Delsarte–Yudin bounds for 160 particles on the sphere S¹⁰ with the Gaussian core exp(−4r²)

N = 160 classical particles lie on the unit sphere in ℝ¹¹, and r is the chord between two. The energy E sums exp(−4r²) over all 12720 pairs, and E₀ is its minimum.

Bounds are rounded outwards (lower ones down, upper ones up). Gaps come from the printed bounds.

With t = x·y = 1 − r²/2, a pair has f(t) = exp(8t − 8). The zonal polynomials of S¹⁰ are P₁ = t, P₂ = (11t² − 1)/10, P₃ = (13t³ − 3t)/10, P₄ = (65t⁴ − 26t² + 1)/40, P₅ = (17t⁵ − 10t³ + t)/8, P₆ = (323t⁶ − 255t⁴ + 45t² − 1)/112, … By the addition theorem, each structure factor S_k = 1 + (1/80) Σ_pairs P_k(t) is a sum of squares. For h = Σ c_k P_k,
E = 12800 c₀ − 80 h(1) + Σ_pairs (f − h) + 80 Σ_(k≥1) c_k S_k,
so E₀ ≥ 12800 c₀ − 80 h(1) if h ≤ f and c₁, c₂, … ≥ 0.

Where should h touch f? The uniform moments are ⟨t^j⟩ = 0, 1/11, 0, 3/143, 0, 1/143, … If S₁ to S_m vanished, a particle's 159 partners would have Σ t^j = 160⟨t^j⟩ − 1 = −1, 149/11, −1, 337/143, −1, 17/143, … up to j = m. Rule m, the Gauss or Radau quadrature for these sums, puts w partners at each root t of a polynomial. As f's derivatives are nonnegative, its Hermite interpolant there is an h ≤ f. Each has c_k ≥ 0, and proves E₀ ≥ 80 Σ w f. The last column is the rule's own 1 + Σ w P_(m+1)(t), which no real configuration can make negative. All entries are calculated from the unrounded t and w.
m | polynomial | t (w) | f(t) | lower bound | S_(m+1)
1 | 159t + 1 | −0.006 (159) | 0.0003190 | 4.0 | −15
2 | (t + 1)(869t − 69) | −1 (12.62), 0.079 (146.38) | 1.125×10⁻⁷, 0.0006332 | 7.4 | −15
3 | 814t² + 55t − 69 | −0.327 (72.04), 0.259 (86.96) | 2.454×10⁻⁵, 0.002671 | 18.71 | −1.9
4 | (t + 1)(897t² − 28t − 69) | −1 (1.41), −0.262 (82.48), 0.293 (75.11) | 1.125×10⁻⁷, 4.118×10⁻⁵, 0.003508 | 21.34 | −0.74
5 | 1079t³ + 715t² − 139t − 55 | −0.744 (5.01), −0.224 (83.63), 0.305 (70.36) | 8.744×10⁻⁷, 5.572×10⁻⁵, 0.003863 | 22.114 | 2.3
At m = 6, the rule has a root outside (−1, 1). Rule 5 has S₇ = 1.6, S₈ = 0.26, S₉ = 0.84, S₁₀ = 1.2, S₁₁ = 1.1, and nothing negative up to k = 20, so by duality those degrees add nothing.

For an explicit h of degree 5, round the nodes to −0.7, −0.7, −0.2, −0.2, 0.3, 0.3 (doubled where h is tangent). Calculated unrounded and shown to 7 decimals, f's divided differences are
order 0: 0.0000012, 0.0000012, 0.0000677, 0.0000677, 0.0036979, 0.0036979
order 1: 0.0000099, 0.000133, 0.0005418, 0.0072603, 0.0295829
order 2: 0.0002461, 0.0008177, 0.0134369, 0.0446453
order 3: 0.0011432, 0.0126192, 0.0624168
order 4: 0.011476, 0.0497976
order 5: 0.0383217
h = 0.0000012 + 0.0000099(t + 0.7) + 0.0002461(t + 0.7)² + 0.0011432(t + 0.7)²(t + 0.2) + 0.011476(t + 0.7)²(t + 0.2)² + 0.0383217(t + 0.7)²(t + 0.2)²(t − 0.3)
= 0.0002404 + 0.0019807t + 0.0117099t² + 0.0428769t³ + 0.0689585t⁴ + 0.0383217t⁵
= 0.0027516 + 0.0148231 P₁ + 0.0357212 P₂ + 0.0503223 P₃ + 0.042436 P₄ + 0.0180337 P₅.
Here f − h = (t + 0.7)²(t + 0.2)²(t − 0.3)² f⁽⁶⁾(ξ)/720 ≥ 0, h(1) = 0.164088 and E₀ ≥ 22.09.

The best of 499 numerical descents has, numerically, 46 kinds of site, with t from −1 to 0.423. Its verified energy gives 22.114 ≤ E₀ ≤ 23.076. Relative to the upper bound, the gap is 83% at degree 1, 68% at 2, 19% at 3, 7.5% at 4 and 4.2% at 5.

Of the remaining gap of 0.962, Σ (f − h) supplies 98.2% (all shares are uncertified, and from unrounded values). Here the trial's pairs are assigned to the relaxed optimum's nearest shell in t:
r | partners, relaxed | partners, trial | share of gap
1.179 | 70.4 | 74.8 | 60.3%
1.565 | 83.6 | 83.2 | 26.0%
1.867 | 5.01 | 1 | 11.9%
The S_k supply 1.8%. Forbidding P_k at degree 5 adds the last column to the relative gap. A 0 means zero within the solvers' tolerance.
k | c_k | relaxed S_k | trial S_k | share of gap | loss
1 | 0.0148 | 0 | 0 | 0% | 95%
2 | 0.0355 | 0 | 8.5×10⁻⁵ | under 0.1% | 78%
3 | 0.0497 | 0 | 0 | 0% | 59%
4 | 0.0412 | 0 | 0.0051 | 1.8% | 15%
5 | 0.0164 | 0 | 0 | 0% | 3.3%